A particle in a convex quadrilateral

The vertices are A(0, 0), B(1, 0), C(4, 1) and D(2, 2). Bound the lowest eigenvalue λ of the continuum −∇² with hard walls.

Bounds are rounded outwards (lower ones down, upper ones up), and mean energies are rounded up. Gaps and errors come from the printed bounds.

Each side has a linear function d that vanishes on it, and a point's distance from it is d/|∇d|.

side | function | length | value at (2, 1) | length/distance
AB | d₁ = y | 1 | 1 | 1
BC | d₂ = 3y + 1 − x | √10 | 2 | 5
CD | d₃ = 6 − x − 2y | √5 | 2 | 5/2
DA | d₄ = x − y | 2√2 | 1 | 4

The area is S = 3.5, the perimeter P = 9.2268, and the last column adds up to Q = 12.500. As 3d₂ + 2d₃ + 5d₄ = 15, the inradius is R ≤ 15/(3√10 + 2√5 + 5√2) ≤ 0.7133. With j = 2.4048255… the first zero of J₀, the classical inequalities for convex regions give:

name | inequality | bound
Hersch | λ ≥ (π/2R)² | 4.849
Makai | λ ≥ (πP/4S)² | 4.286
Faber–Krahn | λ ≥ πj²/S | 5.190
Pólya–Szegő | λ ≤ j²Q/2S | 10.33
Pólya | λ ≤ (πP/2S)² | 17.15

Next, |∇ψ|² = (2/21)(∂xψ − 3∂yψ)² + (1/3)(∂xψ)² + (1/7)(2∂xψ + ∂yψ)². The longest chords in these directions are (1/2)×(1, −3) (between D and (5/2, 1/2)), 3×(1, 0) (between C and (1, 1)) and (3/2)×(2, 1) (between A and (3, 3/2)). On a chord t×v, the squared derivative along v costs at least π²/t², so λ ≥ π²(8/21 + 1/27 + 4/63) ≥ 4.752.

Barta's bound is the infimum of −∇²φ/φ for a positive φ. With φ = d₂ d₃^0.7 d₄^0.8 that ratio is

1.05/d₃² + 0.32/d₄² + 7/(d₂d₃) + 6.4/(d₂d₄) − 1.12/(d₃d₄).

Exact Bernstein coefficients on 30 triangles show it to be at least 4.73. At (2.1, 1.2), where d = (1.2, 2.5, 1.5, 0.9), it is 4.743. This bound is below Faber–Krahn's.

Crouzeix–Raviart elements prove λ₂ ≥ 13.5, so Temple's bound is mean − variance/(13.5 − mean). The trial states are d₁d₂d₃d₄ times a polynomial. The mean energy and variance below belong to the polynomial that is best for Temple, and Rayleigh's upper bound has its own.

degree | terms | mean | variance | Temple | Rayleigh | gap/Rayleigh | time
0 | 1 | 8.598 | 40.11 | 0.415 | 8.598 | 95% | 4 ms
1 | 3 | 8.585 | 36.17 | 1.225 | 8.550 | 86% | 5 ms
2 | 6 | 7.8902 | 6.50 | 6.731 | 7.840 | 14% | 7 ms
4 | 15 | 7.9246 | 1.972 | 7.570 | 7.792 | 2.8% | 10 ms
6 | 28 | 8.055 | 1.755 | 7.732 | 7.789 | 0.73% | 20 ms
8 | 45 | 8.064 | 1.68 | 7.754 | 7.78793 | 0.44% | 30 ms

Lehmann–Goerisch with 516 quintic finite-element functions gives 7.787290 ≤ λ ≤ 7.787292. Measured from the latter, Temple's error at degree 8 is about 52 times Rayleigh's. At B, with 161.6°, ψ grows as r^1.11, but these polynomials as r².